How a potential on O1 polarizes the rest of diformamide

Diformamide, C₂H₃NO₂, is the planar all-trans zigzag O–CH–NH–CH–O, numbered 1 to 5 in that order. Its chain bonds lie in the yz plane at ±30° to +y, with the even atoms towards +z, and all its angles are 120°. Its bonds, and their symmetric copies, are O1–C2 = 1.21, C2–N3 = 1.39, C–H = 1.09 and N–H = 1.01 Å. Ĥ is the Coulomb Hamiltonian of 6 π electrons (32 more are frozen) in 5 orbitals: π₁² π₂² π₃² of Hartree–Fock (RHF) in cc-pVDZ, and the 2 virtual π combinations closest to the STO-3G space. Its rounded integrals define a finite-basis problem, not the continuum one. Energies are in Eh, with totals counted from E(RHF) = −281.688 Eh. The Fock levels are π₁ −0.627 (37% on N3), π₂ −0.545 (32% each on O1 and O5), π₃ −0.429 (47% on N3), π₄ 0.202 (32% each on C2 and C4) and π₅ 0.291 (30% each on C2 and C4). Percentages are uncertified weights of orbitals on atoms and, below, of vectors in excitations i → a of the RHF determinant (only the largest are listed).

ψ is the lowest of 28 ¹A₁ states (in C₂v), with energy E₀. Let O_b be the number of π electrons on atom b, in Löwdin-orthogonalized projections of the valence STO-3G functions. Adding −εO_a to Ĥ, where a is O1, changes ⟨O_b⟩ by εR_b to first order. Bound R_b, first when b is O5. Bounds are rounded outwards. Widths are taken from the printed bounds; other table entries, intermediate steps and diagnostics use unrounded values.

As an exception, the self-response's ratio to the uncoupled one comes from the printed numbers. Its range is rounded outwards.

R_b = 2⟨f|K⁻¹|g⟩, where K = Ĥ − E₀, and f and g are the parts of O_aψ and O_bψ orthogonal to ψ. An untimed diagonalization, then verified, supplies ψ and the gap in K ⪰ Δ for each symmetry in which f has a part:
symmetry | states | lowest state | Δ | f consists of | ‖f‖ | ‖g‖ | ⟨f, g⟩
¹A₁ | 27 | 61% π₃ → π₅ | 0.447 | 51% π₂ → π₄ and 29% π₃ → π₅ | 0.3881 | 0.3881 | 0.1506
¹B₂ | 22 | 86% π₃ → π₄ | 0.378 | 43% π₃ → π₄ and 35% π₂ → π₅ | 0.4041 | 0.4041 | −0.1633

For any x and y, with residuals r = f − Kx and s = g − Ky, J = ⟨f, y⟩ + ⟨x, s⟩ is off by ⟨r|K⁻¹|s⟩. As ‖2K⁻¹ − 1/Δ‖ ≤ 1/Δ, R_b lies in 2J + (⟨r, s⟩ ± ‖r‖‖s‖)/Δ, summed over symmetries (Barnsley–Robinson). With x = y = 0 this is (0.1506 ± 0.3881×0.3881)/0.447 + (−0.1633 ± 0.4041×0.4041)/0.378 ≈ [−0.87, 0.68]. Taking x = f/ω, with f's mean excitation energy ω = 0.534 and 0.495, and y likewise, gives −0.0961 + (0.006013 ± 0.07754×0.07754)/0.447 + (−0.01168 ± 0.1081×0.1081)/0.378 ≈ [−0.158, −0.069]. Later rows make J stationary in larger spaces: the span of O_cψ over all atoms c, or excitations of the determinant. Widths are relative to the uncertified R_b = −0.120.
x and y | dimension | ms | 2J | centre shift | ± | R_b | relative width | R_a
x = y = 0 | 0 | 0.9 | 0 | −0.095 | 0.769 | [−0.87, 0.68] | 1290% | [0.00, 1.54]
x ∝ f, y ∝ g | 2 | 1 | −0.0961 | −0.0175 | 0.0444 | [−0.158, −0.069] | 74% | [1.224, 1.314]
span of all O_cψ | 4 | 1 | −0.118 | −0.005 | 0.026 | [−0.149, −0.097] | 43% | [1.255, 1.308]
singles | 6 | 1 | −0.098 | −0.047 | 0.308 | [−0.46, 0.17] | 525% | [1.03, 1.66]
up to doubles | 27 | 1 | −0.13 | −0.005 | 0.16 | [−0.30, 0.03] | 275% | [1.18, 1.51]
up to triples | 43 | 1 | −0.1264 | 0.0119 | 0.0191 | [−0.134, −0.095] | 32% | [1.268, 1.308]

2J is no bound off the diagonal: it is too high in the row 'x ∝ f, y ∝ g' and too low in 'up to doubles'. The 4 vectors made from the correlated ψ give an interval 6.3 times narrower than the 27 excitations of the determinant.

For all atoms, beside the uncertified sum over uncoupled RHF orbitals:
b | bonds from O1 | ⟨f, g⟩ | uncoupled | x ∝ f, y ∝ g | span of all O_cψ | up to triples | first of all the trial spaces to fix the sign
O1 | 0 | 0.3139 | 1.131 | [1.224, 1.314] | [1.255, 1.308] | [1.268, 1.308] | x ∝ f, y ∝ g
C2 | 1 | −0.2706 | −0.930 | [−1.010, −0.941] | [−1.002, −0.949] | [−0.997, −0.962] | x ∝ f, y ∝ g
N3 | 2 | −0.0288 | −0.141 | [−0.188, −0.152] | [−0.187, −0.159] | [−0.190, −0.161] | x ∝ f, y ∝ g
C4 | 3 | −0.0019 | −0.021 | [−0.044, 0.025] | [−0.037, 0.016] | [−0.036, −0.001] | up to triples
O5 | 4 | −0.0127 | −0.037 | [−0.158, −0.069] | [−0.149, −0.097] | [−0.134, −0.095] | x ∝ f, y ∝ g

Alternation of the sign with the number of bonds provably fails at N3 and O5. By the best bounds on R_a, the self-response is 1.12 to 1.16 times the uncoupled one.